A strict-correlation bound on the ground state of three electrons hopping on 9 sites of a Lieb lattice

A finite lattice model has three spin-polarized electrons, at most one per site. The sites are A (1,0), B (0,1), C (1,1), D (1,2), E (1,3), F (2,3), G (1,4), H (1,5), J (2,5):

    A
  B C
    D
    E F
    G
    H J

The Coulomb pair energy 120/r is rounded to w = 120, 85, 60, 54, 42, 40, 38, 30, 29, 27, 24, 24 at squared distances r² = 1, 2, 4, 5, 8, 9, 10, 16, 17, 20, 25, 26. A trap 12r² around E gives the rounded site energies v = A 108, B 60, C 48, D 12, E 0, F 12, G 12, H 48, J 60. With n_i counting the particles on site i, the Hamiltonian is Ĥ = T + Σ v_i n_i + W, where W is the total repulsion and T hops with amplitude −t = −30 along the bonds AC, BC, CD, DE, EF, EG, GH, HJ. E₀ is its lowest eigenvalue.

Bounds are rounded outwards (lower ones down, upper ones up). Gaps come from the printed numbers.

The pair energies are
   B   C   D   E   F   G   H   J
A 85 120  60  40  38  30  24  24
B    120  85  54  42  38  29  27
C        120  60  54  40  30  29
D            120  85  60  40  38
E                120 120  60  54
F                     85  54  60
G                        120  85
H                            120

Upper bounds. Without hopping, the best configuration (list of occupied sites) is BFH, with repulsion 42 + 29 + 54 = 125 and site energy 120, so E₀ ≤ 245. A trial vector from diagonalizing 84 states gives E₀ ≤ 123.93, with ⟨n⟩ = A 0.09, B 0.25, C 0.55, D 0.18, E 0.52, F 0.37, G 0.21, H 0.56, J 0.28 (rounding makes them total 3.01). Gaps are relative to the 121.07 that hopping gains.

Lower bounds. For any potential u, Ĥ = (T + Σ (v_i + u_i) n_i) + (W − Σ u_i n_i). The first part describes free fermions, and is at least the sum of its lowest filled levels, which are rounded down here. The second is classical, and is at least its minimum over the 84 configurations.
1. Take u = 0. The filled levels sum to −49.69 − 10.03 + 1.09 = −58.63. The classical minimum is 116, at AFH. So E₀ ≥ 57.37 (gap 55%).
2. Take u = −v, which leaves bare hopping. The filled levels sum to −61.83 − 47.96 − 32.84 = −142.63. The classical minimum is 125 + 120 = 245, at BFH. So E₀ ≥ 102.37 (gap 18%).
3. Take the mean field of the trial occupations, Σ_{j≠i} w_ij ⟨n_j⟩, rounded and shifted: u = (16, 21, 4, 89, 47, 43, 87, 0, 24). The filled levels sum to 3.23 + 19.61 + 26.46 = 49.30. The classical minimum is 150 − 192 = −42, at ADG. So E₀ ≥ 7.30 (gap 96%).
4. Maximize over u, which is Kohn–Sham theory with the strictly correlated functional, and round: u = (0, 27, 40, 81, 81, 69, 80, 40, 33). The filled levels sum to 25.40 + 42.29 + 54.80 = 122.49. The classical minimum is 150 − 161 = −11, at ADG (tied with BFG, BFH, CEH, CEJ, CFH, DFH and DGJ). So E₀ ≥ 111.49 (gap 10%).

Before u is rounded, mixtures of the free ground states and of the classical minima share one density, A 0.11, B 0.24, C 0.53, D 0.24, E 0.52, F 0.29, G 0.29, H 0.52, J 0.27 (uncertified; rounding makes them total 3.01). The determinant of the filled levels is itself a trial state, with energy at most 127.0. The gap of 12.44 has two sources: the trial vector lies 2.39 above step 4's sum of levels and 10.05 above its classical minimum. Eight of the vector's likeliest configurations are
configuration | repulsion W | Σu | W − Σu above its minimum | probability
CEH | 60 + 30 + 60 = 150 | 161 | 0 | 0.166
CFH | 54 + 30 + 54 = 138 | 149 | 0 | 0.108
CEJ | 60 + 29 + 54 = 143 | 154 | 0 | 0.089
BEH | 54 + 29 + 60 = 143 | 148 | 6 | 0.072
BFH | 42 + 29 + 54 = 125 | 136 | 0 | 0.047
CFG | 54 + 40 + 85 = 179 | 189 | 1 | 0.044
CFJ | 54 + 29 + 60 = 143 | 142 | 12 | 0.042
BEJ | 54 + 27 + 54 = 135 | 141 | 5 | 0.039

Changing the hopping, with u optimized anew and each gap relative to that hopping's gain:
t | E₀ ≥, with u = 0 | E₀ ≥, best u | E₀ ≤ | gap
2 | 138.9 | 239.26 | 241.18 | 50%
8 | 128.2 | 213.68 | 220.22 | 26%
20 | 94.0 | 158.47 | 169.21 | 14%
30 | 57.3 | 111.49 | 123.93 | 10%
80 | −164.8 | −125.24 | −110.07 | 4.3%
200 | −729.9 | −695.10 | −678.87 | 1.8%